Bound states of a waveguide link with two leads

· · · A · ·
· B C D · ·
E F · G H I
· J K L · ↓
· M N · · ·
· ↓ · · · ·

The lettered columns are 2, 3, 3, 2, 2 and 3 wide, and the rows, from the top, 2, 2, 2, 2 and 2 high. Each arrow continues its row or column to infinity. With hard walls, bound the eigenvalues λₙ of −∇² below the continuum.

Bounds are rounded outwards (lower ones down, upper ones up). Gaps and binding energies come from the printed numbers.

The leads are 3 wide, so the continuum's edge is π²/9 = 1.096623. Hersch's method gives each shared border its own number p, and adds p∫ψ² over that border to the energy on one side and −p∫ψ² on the other, which changes nothing in total. Each piece then separates into intervals with these Robin coefficients at their ends (∞ at walls), and λ₁ is at least the lowest piece's level. The table gives each interval's two coefficients and its ground state, with rounded constants and coordinates measured within the piece, and adds up the exact levels, each rounded down.

piece | x ends: ground state | y ends: ground state | level ≥
A | (∞, ∞): sin(πx/2) | (−1.37, ∞): sinh(1.36(2−y)) | 2.467 − 1.845 = 0.622
B | (∞, 1.35): sin(0.858x) | (−0.57, ∞): sinh(0.329(2−y)) | 0.736 − 0.108 = 0.628
C | (−1.35, −0.9): cosh(1.35(3−x) − 0.80) | (∞, ∞): sin(πy/2) | −1.834 + 2.467 = 0.633
D | (0.9, ∞): sin(1.12(2−x)) | (−0.81, 1.37): sinh(0.792(2−y) + 0.66) | 1.261 − 0.628 = 0.633
E | (∞, −1.37): sinh(1.36x) | (∞, ∞): sin(πy/2) | −1.845 + 2.467 = 0.622
F | (1.37, ∞): sin(0.860(3−x)) | (−0.38, 0.57): sinh(0.329(2−y) + 0.66) | 0.740 − 0.109 = 0.631
G | (∞, 1.35): sin(1.21x) | (−0.9, 0.81): cosh(0.903(2−y) + 1.5) | 1.454 − 0.815 = 0.639
H | (−1.35, 0.74): cosh(1.35(2−x) + 0.61) | (∞, ∞): sin(πy/2) | −1.833 + 2.467 = 0.634
I | (−0.74, ∞): sinh(0.721(3−x)) | (0.69, ∞): sin(1.07(2−y)) | −0.520 + 1.148 = 0.628
J | (∞, 0.33): sin(0.675x) | (0.03, 0.38): cos(0.410y − 0.073) | 0.455 + 0.168 = 0.623
K | (−0.33, 0.86): sinh(0.266(3−x) + 0.32) | (0.08, ∞): sin(0.833(2−y)) | −0.072 + 0.694 = 0.622
L | (−0.86, ∞): sinh(0.790(2−x)) | (∞, 0.9): sin(1.12y) | −0.625 + 1.261 = 0.636
M | (∞, 0.24): sin(0.643x) | (0.69, −0.03): sin(0.459y + 0.59) | 0.413 + 0.210 = 0.623
N | (−0.24, ∞): sin(0.297(3−x)) | (∞, −0.08): sin(0.731y) | 0.088 + 0.534 = 0.622

The leads at I and M, with p = −0.69, have π²/9 − 0.69² ≥ 0.620. So λ₁ ≥ 0.620.

Cutting off a lead 1.5 widths down with a Robin wall of coefficient κ leaves a tail that costs at least its threshold minus κ². So λₙ is at least the smaller of that and the cut region's n-th level, which finite elements bound by Lehmann–Goerisch. The same functions, with tails that decay at the rate κ, give upper bounds. Binding is the edge minus the upper bound.

n | κ | lower | upper | binding/edge | gap/binding
1 | 0.632 | 0.697015 | 0.697024 | 36.4% | 0.0023%

Neumann cuts at the arrows' tails leave level 2 at or above 1.148, so exactly one level lies below the edge. The maps give the trial probabilities in percent (uncertified).

n = 1, with 4% in the leads:
 ·  ·  · <1  ·  ·
 · <1 <1 <1  ·  ·
<1  5  · <1 <1 <1
 · 31 16 <1  ·  ·
 · 29 15  ·  ·  ·